Bound states of a waveguide link with two leads

· ↑ · · · · · ·
· A B C · · · ·
· D · E F G H →
I J K L M N O ·
P Q R S · · · ·
T · U · · · · ·
V · · · · · · ·

The lettered columns are 3, 5, 5, 5, 4, 5 and 4 wide, and the rows, from the top, 4, 3, 5, 3, 3 and 5 high. Each arrow continues its row or column to infinity. With hard walls, bound the eigenvalues λₙ of −∇² below the continuum.

Bounds are rounded outwards (lower ones down, upper ones up). Gaps and binding energies come from the printed numbers.

The leads are 3 and 5 wide, so the continuum's edge is π²/25 = 0.3947842. Hersch's method gives each shared border its own number p, and adds p∫ψ² over that border to the energy on one side and −p∫ψ² on the other, which changes nothing in total. Each piece then separates into intervals with these Robin coefficients at their ends (∞ at walls), and λ₁ is at least the lowest piece's level. The table gives each interval's two coefficients and its ground state, with rounded constants and coordinates measured within the piece, and adds up the exact levels, each rounded down.

piece | x ends: ground state | y ends: ground state | level ≥
A | (∞, 0.57): sin(0.487x) | (−0.34, 0.52): sinh(0.329(4−y) + 0.75) | 0.237 − 0.109 = 0.128
B | (−0.57, −0.69): cosh(0.702x − 1.1) | (∞, ∞): sin(πy/4) | −0.493 + 0.616 = 0.123
C | (0.69, ∞): sin(0.502(5−x)) | (−0.4, ∞): sinh(0.356(4−y)) | 0.252 − 0.127 = 0.125
D | (∞, ∞): sin(πx/5) | (−0.51, 0.34): cosh(0.520(3−y) + 0.78) | 0.394 − 0.270 = 0.124
E | (∞, 0.2): sin(0.406x) | (−0.24, 0.4): sinh(0.192(3−y) + 0.52) | 0.164 − 0.037 = 0.127
F | (−0.2, 0.18): cosh(0.205(4−x) + 1.4) | (−0.15, ∞): sin(0.405(3−y)) | −0.043 + 0.164 = 0.121
G | (−0.18, 0.28): sinh(0.162(5−x) + 0.66) | (−0.16, ∞): sin(0.395(3−y)) | −0.027 + 0.156 = 0.129
H | (−0.28, 0.99): sinh(0.229(4−x) + 0.24) | (−0.13, ∞): sin(0.425(3−y)) | −0.053 + 0.180 = 0.127
I | (∞, −0.38): sinh(0.219x) | (0.26, ∞): sin(0.424(5−y)) | −0.048 + 0.179 = 0.131
J | (0.38, −0.03): sin(0.190x + 0.46) | (0.13, 0.51): sin(0.293(5−y) + 0.52) | 0.036 + 0.085 = 0.121
K | (0.03, −0.07): cosh(0.104x + 0.30) | (0.1, ∞): sin(0.367(5−y)) | −0.011 + 0.134 = 0.123
L | (0.07, 0.17): cos(0.205x − 0.33) | (0.25, 0.24): cos(0.284y − 0.72) | 0.041 + 0.080 = 0.121
M | (−0.17, 0.19): sinh(0.163(4−x) + 1.3) | (∞, 0.15): sin(0.388y) | −0.027 + 0.150 = 0.123
N | (−0.19, 0.27): sinh(0.177(5−x) + 0.78) | (∞, 0.16): sin(0.392y) | −0.032 + 0.153 = 0.121
O | (−0.27, ∞): sinh(0.123(4−x)) | (∞, 0.13): sin(0.380y) | −0.016 + 0.144 = 0.128
P | (∞, −0.19): sin(0.363x) | (0.98, −0.26): sinh(0.0929y + 0.095) | 0.131 − 0.009 = 0.122
Q | (0.19, −0.23): cosh(0.235x + 1.1) | (∞, −0.13): sin(0.425y) | −0.056 + 0.180 = 0.124
R | (0.23, 0.12): cos(0.243x − 0.76) | (0.56, −0.1): sin(0.257y + 0.43) | 0.059 + 0.065 = 0.124
S | (−0.12, ∞): sin(0.211(5−x)) | (∞, −0.25): sin(0.282y) | 0.044 + 0.079 = 0.123
T | (∞, ∞): sin(πx/3) | (0.98, −0.98): exp(0.98y) | 1.096 − 0.961 = 0.135
U | (∞, ∞): sin(πx/5) | (∞, −0.56): sinh(0.510y) | 0.394 − 0.260 = 0.134
V | (∞, ∞): sin(πx/3) | (∞, −0.98): sinh(0.980y) | 1.096 − 0.961 = 0.135

The lead at A, with p = −0.52, has π²/25 − 0.52² ≥ 0.124 and the lead at H, with p = −0.99, has π²/9 − 0.99² ≥ 0.116. So λ₁ ≥ 0.116.

Cutting off a lead 1.5 widths down with a Robin wall of coefficient κ leaves a tail that costs at least its threshold minus κ². So λₙ is at least the smaller of that and the cut region's n-th level, which finite elements bound by Lehmann–Goerisch. The same functions, with tails that decay at the rate κ, give upper bounds. Binding is the edge minus the upper bound.

n | widest lead's κ | lower | upper | binding/edge | gap/binding
1 | 0.5034 | 0.141301 | 0.141305 | 64.2% | 0.0016%
2 | 0.4681 | 0.175608 | 0.175611 | 55.5% | 0.0014%
3 | 0.4131 | 0.224058 | 0.224061 | 43.2% | 0.0018%
4 | 0.3397 | 0.279340 | 0.279345 | 29.2% | 0.0043%
5 | 0.1837 | 0.361003 | 0.361017 | 8.55% | 0.041%
6 | 0.1297 | 0.377921 | 0.377931 | 4.27% | 0.059%

Neumann cuts at the arrows' tails (Robin ones in narrower leads) leave level 7 at or above 0.4204, so exactly six levels lie below the edge. The maps give the trial probabilities in percent (uncertified), with the sign of ψ, or ± where both signs matter.

n = 1, with under 1% in the leads:
 · <1 <1 <1  ·  ·  ·
 ·  1  ·  4  2  1 <1
 1 13 23 24  7  3 <1
<1  4 12  4  ·  ·  ·
<1  ·  1  ·  ·  ·  ·
<1  ·  ·  ·  ·  ·  ·

n = 2, with under 1% in the leads:
  ·  <1  <1  <1   ·   ·   ·
  ·  +1   ·  −4  −6  −5  −1
 +2 +19  +8  −9 −18 −15  −2
 +1  +5  +4  <1   ·   ·   ·
 <1   ·  <1   ·   ·   ·   ·
 <1   ·   ·   ·   ·   ·   ·

n = 3, with under 1% in the leads:
  ·  <1  <1  <1   ·   ·   ·
  ·  +1   ·  −2  ±1  +9  +3
 +3 +16  ±4 −16  ±3 +25  +7
 +1  +4  ±2  −3   ·   ·   ·
 <1   ·  <1   ·   ·   ·   ·
 <1   ·   ·   ·   ·   ·   ·

n = 4, with under 1% in the leads:
  ·  +1  <1  +1   ·   ·   ·
  ·  +2   ·  +7  +3  −3  −3
 +4 +15 −11  ±8  +7  −9  −7
 +2  +3 −11  −2   ·   ·   ·
 <1   ·  −1   ·   ·   ·   ·
 <1   ·   ·   ·   ·   ·   ·

n = 5, with 23% in the leads:
  · +46  +5  <1   ·   ·   ·
  · +12   ·  <1  −1  <1  +1
 <1  ±2  ±1  +2  −2  ±1  +2
 <1  −1  −1  <1   ·   ·   ·
 <1   ·  <1   ·   ·   ·   ·
 <1   ·   ·   ·   ·   ·   ·

n = 6, with 5% in the leads:
  ·  +5  <1  −1   ·   ·   ·
  ·  <1   ·  −3  +5  ±4  −5
 −3  ±5  ±4 −12 +14 ±10 −13
 −1  ±2  +6  −1   ·   ·   ·
 <1   ·  +1   ·   ·   ·   ·
 <1   ·   ·   ·   ·   ·   ·